Temple's bound or Lehmann's? 4 electrons in 5 orbitals of ScAl at 4.40 Å

ScAl, with its nuclei 4.40 Å apart along z. We keep 4 electrons in 5 localized ROHF/def2-TZVP orbitals of the triplet, and freeze the other 30. Filled in the mean field: 1 = σ(Sc–Al). Half filled: 2 = dyz(Sc), 3 = dxz(Sc). Empty: 4 = σ*(Sc–Al), 5 = px(Al).
H = Σ h_pq E_pq + ½ Σ (pq|rs) (E_pq E_rs − δ_qr E_ps), where E_pq = a†_p↑ a_q↑ + a†_p↓ a_q↓. It is defined by these rounded integrals, in millihartree, with h_pq = h_qp and (pq|rs) = (qp|rs) = (rs|pq). Any others are small, and are set to zero.
h11 = −754, h22 = −1019, h33 = −1019, h44 = −703, h55 = −555, h14 = −108, h35 = 20
(11|11) = 205, (11|22) = 196, (11|33) = 196, (11|44) = 194, (11|55) = 191, (22|22) = 483, (22|33) = 448, (22|44) = 210, (22|55) = 116, (33|33) = 483, (33|44) = 210, (33|55) = 117, (44|44) = 202, (44|55) = 195, (55|55) = 311
(12|12) = 5, (13|13) = 5, (14|14) = 59, (15|15) = 9, (23|23) = 18, (24|24) = 8, (34|34) = 8, (45|45) = 9
(11|14) = −18, (22|14) = 66, (22|35) = −21, (33|14) = 66, (33|35) = −23, (44|14) = −18, (55|14) = −73, (55|35) = 9
(12|24) = 5, (13|34) = 5, (14|35) = −7, (15|45) = −8

The aim is a narrow proved window on the lowest triplet level of one symmetry. The exact low levels and their states were computed first, by diagonalization. No proof relies on them, but they were used to pose the problem, and help to choose the symmetry, where to start, which bounds to try or keep and when to stop. A ket such as |uudu0⟩ is the normalized, spin-adapted configuration with those occupations n1, n2, …, where u and d are single electrons that raise and lower the running spin by ½ (Condon–Shortley phases, creators in orbital order). Numbers are shown rounded, so 0.00 need not be exactly zero, and bounds are rounded outwards. Any number whose inputs aren't all shown comes from unrounded values, and a list of the lowest or largest may stop within a tie.

Setting up
Every term of H conserves the parity of n2 and of n3 + n5. E₁ ≤ E₂ ≤ … are the levels of H on the 12 triplet configurations of 4 electrons with n2 odd and n3 + n5 odd.
Measure energies from ⟨2uu00|H|2uu00⟩ = 2h11 + h22 + h33 + (11|11) + 2(11|22) + 2(11|33) + (22|33) − (12|12) − (13|13) − (23|23) = −2·754 − 1019 − 1019 + 205 + 2·196 + 2·196 + 448 − 5 − 5 − 18 = −2137. The mean field of |2uu00⟩, F_pq = h_pq + Σ_r n_r [(pq|rr) − ½(pr|rq)], has F11 = −162, F22 = 48.5, F33 = 48.5, F44 = 38, F55 = 51 and F35 = −12.5, with the rest at most 1 in size.
The lowest diagonal energies:
  |2uu00⟩ at 0
  ⟨uudu0|H|uudu0⟩ = F44 − F11 − (11|44) − ½(12|12) + (13|13) + (1/6)(14|14) + 1.5(23|23) − ⅓(24|24) + (1/6)(34|34) = 38 + 162 − 194 − ½·5 + 5 + (1/6)·59 + 1.5·18 − ⅓·8 + (1/6)·8 = 44 (σ → σ*)
  ⟨uduu0|H|uduu0⟩ = F44 − F11 − (11|44) + 1.5(12|12) + ½(14|14) + ½(23|23) − ½(34|34) = 38 + 162 − 194 + 1.5·5 + ½·59 + ½·18 − ½·8 = 48
  |uuud0⟩ at 93

A trial state for E₁
Let ψ be the normalized lowest state in a trial space of selected configurations, with the mean μ (an upper bound), the residual r = (H − μ)ψ and the variance σ² = |r|². Select |2uu00⟩. Then μ = 0.0 and σ² = 3760. Adding a configuration f, with residual r and Δ = H_ff − μ, should lower μ by the second-order gain √(Δ²/4 + r²) − Δ/2 ≈ r²/Δ. Each addition cancels its share of σ², but brings new residuals.
Candidates to add:
  |0uu20⟩ (σ² → σ*²): r = 59, Δ = 149, gain 21, share 93%
Add it. Then μ = −20.5 and σ² = 232. If the first level is E and the second is at least β > μ, then ⟨(H − E)(H − β)⟩ ≥ 0 gives Temple's bound E ≥ μ − σ²/(β − μ), whose last term is the loss.

How many states to follow
The eigenvalues θ₁ ≤ θ₂ ≤ … of H in a trial space of selected configurations (Ritz values) bound the levels from above. Their unit vectors φ_k, with the largest coefficient positive, have residuals r_k = (H − θ_k)φ_k outside that space. Select |2uu00⟩, |uduu0⟩, |2u00u⟩, |0uu20⟩, |uuud0⟩, |uudu0⟩ and |uu0du⟩. Their matrix's lower triangle:
  |2uu00⟩: 0
  |uduu0⟩: −6.4, 48
  |2u00u⟩: −1, −4.9, 136
  |0uu20⟩: 59, 7.8, 0, 149
  |uuud0⟩: 6.9, 41.64, −8.1, −4.6, 93
  |uudu0⟩: −3.7, 3.46, −2.9, 4.5, 24, 44
  |uu0du⟩: 8.6, 0, 159.6, 8.6, 0.94, 0.33, 226
The lowest Ritz values are −24.7, 14.4, 22.5 and 42.0, and |r₁|² = 108. As no β can pass θ₂, Temple's bound for φ₁ must lose at least 108/39 = 2.7. Lehmann's bound is Temple's for m states at once. If level m + 1 is at least β > θ_m, then levels 1 to m are at least the eigenvalues, in order, of the matrix L_kl = θ_k δ_kl − r_k·r_l/√((β − θ_k)(β − θ_l)).
Up to E₅, the exact levels have gaps of over 25 above E₂ and E₄. A proof was sought for each. To show Lehmann's bound, the gap above E₂ was picked, by comparing the results for two or more states. So follow two states.

A lower bound on E₃
A short sum of squares and the bootstrap with a penalty were tried first, without success. Gershgorin's theorem, with positive weights w, comes from a square (w_g c_f ± w_f c_g)² in the amplitudes of each two coupled configurations. Outside a chosen model space, it puts H above the diagonal matrix G_f = H_ff − R_f/w_f, with R_f = Σ |H_fg| w_g over the others outside. If the model space has m configurations, then by min-max level m + 1 is at least the lowest row G_f.
Take |2uu00⟩ and |2u00u⟩ as the model space. Equal weights give:
  |uudu0⟩: 44 − (24 to |uuud0⟩ + 4.5 to |0uu20⟩ + 3.5 to |uduu0⟩ + 7.4 to 4 others) = 5
  |uduu0⟩: 48 − (41.6 to |uuud0⟩ + 7.8 to |0uu20⟩ + 5.7 to |0uu02⟩ + 9.4 to 3 others) = −16.5
  |0u02u⟩: 268 − (162.5 to |uu0du⟩ + 90.5 to |ud0uu⟩ + 9.2 to |uu0ud⟩ + 24.9 to 5 others) = −19.1
The other seven rows are at least −4. So E₃ ≥ −20. No weights can lift every row above a configuration's second-order energy, the lowest root of t = H_ff − Σ H_fg²/(H_gg − t), since each neighbour g needs w_g ≥ |H_fg| w_f/(H_gg − t). The lowest root, for |uuud0⟩, is t = 93 − 42²/(48 − t) − 24²/(44 − t) − 9.2²/(196 − t) − … = 16. The true limit for weights is 8 (computed), the lowest level outside the model space if every coupling is made negative. To reach a target t, start at w = 1 and keep raising each weight to the first whole number above R_f/(H_ff − t).
Take the target t = 5, which bisection finds to be the highest multiple of 5 that weights of up to 99 reach. Five rows fall short, the worst needing 64/43 = 1.5 for |uduu0⟩, 229/221 = 1.0 for |uu0du⟩ and 287/263 = 1.1 for |0u02u⟩. The weights settle at 19 for |uduu0⟩; 17 for |uu0du⟩ and |0u02u⟩; 15 for |uuud0⟩ and |ud0uu⟩; 14 for |uudu0⟩; 4 for |0uu20⟩; 3 for |uu0ud⟩; 2 for |0uu02⟩ and |0u20u⟩. For example:
  |uduu0⟩: 48 − (42·15 to |uuud0⟩ + 4.9·17 to |0u02u⟩ + 106 to 4 others)/19 = 5
  |uu0du⟩: 226 − (162·17 to |0u02u⟩ + 47·15 to |ud0uu⟩ + 78 to 5 others)/17 = 18
So E₃ ≥ 5.

Trial states for E₁
Select |2uu00⟩, |uduu0⟩, |2u00u⟩, |0uu20⟩, |uuud0⟩, |uudu0⟩ and |uu0du⟩, and follow two states. Then θ = (−24.67, 14.4) and |r|² = (108, 4860). Here φ₁ = 0.90|2uu00⟩ − 0.32|0uu20⟩ + 0.20|uduu0⟩ − 0.16|uuud0⟩ + …; φ₂ = 0.78|2u00u⟩ − 0.59|uu0du⟩ + 0.16|uuud0⟩ − 0.09|uduu0⟩ + …. With β = 5, which isn't above θ₂, there's no bound yet.
Large residuals:
  |ud0uu⟩: H_ff = 166, r₁ = 6.7, r₂ = 0.78·95 − 0.59·47 + 0.061·4.9 − 0.026·4.9 + … = 47
  |0u20u⟩: H_ff = 236, r₁ = 0.73, r₂ = 0.78·5 + 0.59·6.1 = 7.5
  |0uu02⟩: H_ff = 196, r₁ = 0.90·9 − 0.32·9 + 0.16·9.2 − 0.20·5.7 + … = 5.2, r₂ = −0.45
  |0u02u⟩: H_ff = 268, r₁ = −6.0, r₂ = −0.59·162 + 0.78·59 − 0.16·8.1 + 0.094·4.9 + … = −51
Add |ud0uu⟩ and |0u02u⟩, the best two of these for the window on E₁. Then θ = (−27.49, −18.30) and |r|² = (58.6, 91.7). With β = 5, L11 = −27.487 − 58.6/32.5 = −29.29, L22 = −18.299 − 91.74/23.3 = −22.24 and L12 = −45.2/√(32.5·23.3) = −1.64. Its eigenvalues give E₁ ≥ −29.66 and E₂ ≥ −21.88.

Result
Here φ₁ = 0.74|2uu00⟩ + 0.40|2u00u⟩ − 0.34|uu0du⟩ − 0.24|0uu20⟩ + …; φ₂ = 0.56|2u00u⟩ − 0.51|2uu00⟩ − 0.46|uu0du⟩ − 0.28|ud0uu⟩ + ….
So E₁ lies in [−29.66, −27.48], a window of 2.18. Also E₂ lies in [−21.88, −18.29]. Diagonalization gives E₁ = −27.72, E₂ = −18.70 and E₃ = 22 (computed). Even with the exact E₂ as β, Temple's bound for φ₁ would lose 58.6/8.8 = 6.7.

A second case: 4 electrons in 5 orbitals of ScAl at 3.75 Å

ScAl, with its nuclei 3.75 Å apart along z. We keep 4 electrons in 5 localized ROHF/def2-TZVP orbitals of the triplet, and freeze the other 30. Filled in the mean field: 1 = σ(Sc–Al). Half filled: 2 = dyz(Sc), 3 = dxz(Sc). Empty: 4 = σ*(Sc–Al), 5 = px(Al).
Now H has these integrals:
h11 = −840, h22 = −1040, h33 = −1040, h44 = −729, h55 = −616, h14 = −83, h35 = 44
(11|11) = 229, (11|22) = 217, (11|33) = 217, (11|44) = 206, (11|55) = 204, (22|22) = 466, (22|33) = 433, (22|44) = 221, (22|55) = 141, (33|33) = 466, (33|44) = 221, (33|55) = 143, (44|44) = 210, (44|55) = 202, (55|55) = 307
(12|12) = 8, (13|13) = 8, (14|14) = 55, (15|15) = 10, (23|23) = 17, (24|24) = 8, (34|34) = 8, (35|35) = 10, (45|45) = 10
(11|14) = −21, (22|14) = 55, (22|35) = −42, (33|14) = 55, (33|35) = −47, (44|14) = −18, (44|35) = −4, (55|14) = −67, (55|35) = 18
(12|24) = 5, (13|15) = 4, (13|34) = 5, (13|45) = −3, (14|35) = −16, (15|45) = −9

The aim is a narrow proved window on the lowest triplet level of one symmetry. Again the exact levels and states were used to pose the problem, and help to choose the symmetry, where to start, which bounds to try or keep and when to stop.

Setting up
Every term of H conserves the parity of n2 and of n3 + n5. E₁ ≤ E₂ ≤ … are the levels of H on the 12 triplet configurations of 4 electrons with n2 odd and n3 + n5 odd.
Measure energies from ⟨2uu00|H|2uu00⟩ = 2h11 + h22 + h33 + (11|11) + 2(11|22) + 2(11|33) + (22|33) − (12|12) − (13|13) − (23|23) = −2·840 − 1040 − 1040 + 229 + 2·217 + 2·217 + 433 − 8 − 8 − 17 = −2263. The mean field of |2uu00⟩ has F11 = −185, F22 = 43.5, F33 = 43.5, F44 = 62, F55 = 61 and F35 = −25.5, with the rest at most 1 in size.
The lowest diagonal energies:
  |2uu00⟩ at 0
  ⟨uudu0|H|uudu0⟩ = F44 − F11 − (11|44) − ½(12|12) + (13|13) + (1/6)(14|14) + 1.5(23|23) − ⅓(24|24) + (1/6)(34|34) = 62 + 185 − 206 − ½·8 + 8 + (1/6)·55 + 1.5·17 − ⅓·8 + (1/6)·8 = 78.3 (σ → σ*)
  ⟨uduu0|H|uduu0⟩ = F44 − F11 − (11|44) + 1.5(12|12) + ½(14|14) + ½(23|23) − ½(34|34) = 62 + 185 − 206 + 1.5·8 + ½·55 + ½·17 − ½·8 = 85
  |uuud0⟩ at 120

A trial state for E₁
Select |2uu00⟩. Then μ = 0.0 and σ² = 3760.
Candidates to add:
  |uu0du⟩ (σ dxz(Sc) → σ* px(Al)): r = 19.6, Δ = 241, gain 1.6, share 10%
  |ud0uu⟩: r = 11.3, Δ = 190.5, gain 0.67, share 3%
  |0uu20⟩ (σ² → σ*²): r = 55, Δ = 219, gain 13, share 80%
Add |uu0du⟩ and |0uu20⟩, the best two of these for μ. Then μ = −13.9 and σ² = 393.

How many states to follow
Select |2uu00⟩, |uduu0⟩, |2u00u⟩, |uu0du⟩, |0uu20⟩, |ud0uu⟩, |uuud0⟩ and |0u02u⟩. Their matrix's lower triangle:
  |2uu00⟩: 0
  |uduu0⟩: −6.36, 85
  |2u00u⟩: −2, −9.2, 121
  |uu0du⟩: 19.596, −1.15, 138.396, 240.83
  |0uu20⟩: 55, 9.9, 0, 17.15, 219
  |ud0uu⟩: 11.31, 4, 82.73, 43.59, 11.3, 190.5
  |uuud0⟩: 6.93, 38.375, −18.475, 5.66, −1.15, 0, 119.67
  |0u02u⟩: 0, −11.3, 55, 137.17, −6, 76.37, −18.48, 328
The lowest Ritz values are −19.62, 9.845, 61.8 and 145.5, and |r₁|² = 72.8. As no β can pass θ₂, Temple's bound for φ₁ must lose at least 72.8/29.5 = 2.4.
Up to E₅, the exact levels have gaps of over 25 above E₁, E₂ and E₄. A proof was sought for each. To show Lehmann's bound, the gap above E₂ was picked, by comparing the results for two or more states. So follow two states.

A lower bound on E₃
A short sum of squares and the bootstrap with a penalty were tried first, without success.
Take |2uu00⟩ and |2u00u⟩ as the model space. Equal weights give:
  |uudu0⟩: 78 − (22 to |uuud0⟩ + 6.5 to |0u02u⟩ + 5.8 to |uduu0⟩ + 17 to 4 others) = 27
  |uduu0⟩: 85 − (38.4 to |uuud0⟩ + 11 to |0u02u⟩ + 9.9 to |0uu20⟩ + 23 to 6 others) = 2.7
  |uuud0⟩: 119.7 − (38.4 to |uduu0⟩ + 22.2 to |uudu0⟩ + 18.5 to |0u02u⟩ + 19.2 to 4 others) = 21
The other seven rows are at least 22. So E₃ ≥ 2. The lowest root, for |uuud0⟩, is t = 120 − 38²/(85 − t) − 22²/(78 − t) − 18²/(328 − t) − … = 53. The true limit for weights is 39 (computed).
Take the target t = 35, which bisection finds to be the highest multiple of 5 that weights of up to 99 reach. Four rows fall short, the worst needing 51/43 = 1.2 for |uudu0⟩, 82/50 = 1.6 for |uduu0⟩ and 98/85 = 1.2 for |uuud0⟩. The weights settle at 11 for |uduu0⟩; 9 for |uuud0⟩; 8 for |uudu0⟩; 5 for |ud0uu⟩, |uu0du⟩ and |0u02u⟩; 2 for |uu0ud⟩, |0uu20⟩ and |0uu02⟩; 1 elsewhere. For example:
  |uduu0⟩: 85 − (38.4·9 to |uuud0⟩ + 11·5 to |0u02u⟩ + 113 to 7 others)/11 = 38
  |uuud0⟩: 120 − (38.4·11 to |uduu0⟩ + 22·8 to |uudu0⟩ + 148 to 5 others)/9 = 37
So E₃ ≥ 35.

Trial states for E₁
Select |2uu00⟩, |uduu0⟩, |2u00u⟩, |uu0du⟩, |0uu20⟩, |ud0uu⟩, |uuud0⟩ and |0u02u⟩, and follow two states. Then θ = (−19.6, 9.8) and |r|² = (72.8, 227). Here φ₁ = 0.89|2uu00⟩ + 0.28|2u00u⟩ − 0.22|uu0du⟩ − 0.19|0uu20⟩ + …; φ₂ = 0.72|2u00u⟩ − 0.45|uu0du⟩ − 0.35|2uu00⟩ − 0.27|ud0uu⟩ + …. With β = 35, L11 = −19.617 − 72.8/54.6 = −20.95, L22 = 9.845 − 227/25.2 = 0.8 and L12 = 21.4/√(54.6·25.2) = 0.58. Its eigenvalues give E₁ ≥ −20.97 and E₂ ≥ 0.8.

Result
Here φ₁ = 0.89|2uu00⟩ + 0.28|2u00u⟩ − 0.22|uu0du⟩ − 0.19|0uu20⟩ + …; φ₂ = 0.72|2u00u⟩ − 0.45|uu0du⟩ − 0.35|2uu00⟩ − 0.27|ud0uu⟩ + ….
So E₁ lies in [−20.97, −19.61], a window of 1.36. Also E₂ lies in [0.8, 9.85]. Diagonalization gives E₁ = −20.08, E₂ = 8.6 and E₃ = 59 (computed). Even with the exact E₂ as β, Temple's bound for φ₁ would lose 72.8/28 = 2.6.